Quenched free energy of a disordered Ising ladder

Ising spins ± sit on an infinite two-leg ladder. A step adds a rung, with weight u if its spins are equal or v if not, times x and y for equal spins along the first and second leg. Steps are independently of type A with (u, v) = (4, 1) or B with (u, v) = (1, 4), equally likely, and x = 4 and y = 3 throughout. Bound γ = lim ⟨ln Z⟩/N = −βf per step.

Bounds are rounded outwards (lower ones down, upper ones up), as are the least and greatest ratios below. Gaps come from the printed numbers.

The state is the last rung, parallel or opposite. From the old state (row) to the new (column), the transfer matrices are A = [52 7; 28 13] and B = [13 28; 7 52].

By Jensen, averaging Z itself bounds γ from above: (1/2)A + (1/2)B = [65 35; 35 65]/2 has the characteristic polynomial λ² − 65λ + 750 and top eigenvalue 50, so γ ≤ 3.9121. Multiplying each type's matrix by some c > 0 only adds ⟨ln c⟩ to γ, but can improve this annealed bound (Morita). Here that gains nothing. Such weights on runs of 2, 3 and 4 steps give 3.90639, 3.9061822 and 3.9061737. From below, ln Z is convex in the entries' logarithms, so each entry may be replaced by its geometric mean: [26 14; 14 26] has eigenvalue 40.0000, and γ ≥ 3.6888.

End the product of matrices with the column e = (1, 1), which doesn't change γ. A step M after the k steps W multiplies Z by a weighted mean of the ratios of WMe's components to We's, whatever came earlier. So the mean logarithms of the least and greatest ratio bound γ.
k = 0: Ae = (59, 41): 41 to 59; Be = (41, 59): 41 to 59. So ln 41 ≤ γ ≤ ln 59, or 3.713 ≤ γ ≤ 4.078.
k = 1: AAe = (3355, 2185): 2185/41 to 3355/59; ABe = (2545, 1915): 2545/59 to 1915/41; BAe = (1915, 2545): 2545/59 to 1915/41; BBe = (2185, 3355): 2185/41 to 3355/59. So (1/2) ln(2185/41) + (1/2) ln(2545/59) ≤ γ ≤ (1/2) ln(3355/59) + (1/2) ln(1915/41), or 3.870 ≤ γ ≤ 3.943.
k = 2: AAAe = (189755, 122345): 55.993 to 56.559; AABe = (145745, 96155): 43.441 to 44.007; ABAe = (117395, 86705): 45.276 to 46.128; ABBe = (137105, 104795): 53.872 to 54.724; BAAe = (104795, 137105): 53.872 to 54.724; BABe = (86705, 117395): 45.276 to 46.128; BBAe = (96155, 145745): 43.441 to 44.007; BBBe = (122345, 189755): 55.993 to 56.559. The unrounded ratios give 3.899 ≤ γ ≤ 3.914.
k = 3: AAAAe = (10723675, 6903625): 56.427 to 56.514; AAABe = (8251825, 5330875): 43.486 to 43.573; AABAe = (6711475, 4414225): 45.907 to 46.050; AABBe = (7863025, 5201275): 53.950 to 54.093; ABAAe = (6409075, 4716625): 54.398 to 54.595; ABABe = (5330425, 3953875): 45.405 to 45.602; ABBAe = (6020275, 4587025): 43.771 to 43.910; ABBBe = (7690225, 5892475): 56.090 to 56.229; BAAAe = (5892475, 7690225): 56.090 to 56.229; BAABe = (4587025, 6020275): 43.771 to 43.910; BABAe = (3953875, 5330425): 45.405 to 45.602; BABBe = (4716625, 6409075): 54.398 to 54.595; BBAAe = (5201275, 7863025): 53.950 to 54.093; BBABe = (4414225, 6711475): 45.907 to 46.050; BBBAe = (5330875, 8251825): 43.486 to 43.573; BBBBe = (6903625, 10723675): 56.427 to 56.514. The unrounded ratios give 3.9047 ≤ γ ≤ 3.9076.

Gaps are relative to the plain annealed bound's excess over the last row's midpoint, 0.0059.
k | sequences | γ ≥ | γ ≤ | gap | time
3 | 16 | 3.9047 | 3.9076 | 49% | <0.01 s
4 | 32 | 3.90589 | 3.90646 | 9.7% | <0.01 s
5 | 64 | 3.90611 | 3.90623 | 2.0% | <0.01 s
6 | 128 | 3.906162 | 3.906185 | 0.39% | <0.01 s
7 | 256 | 3.9061710 | 3.9061755 | 0.076% | <0.01 s
8 | 512 | 3.90617280 | 3.90617368 | 0.015% | <0.01 s

The periodic chain AB = [725 1820; 455 1460] grows at 3.8186 per step, below γ. Long pure stretches, with eigenvalues (65 + √2305)/2 and (65 + √2305)/2, give 4.0343, above γ.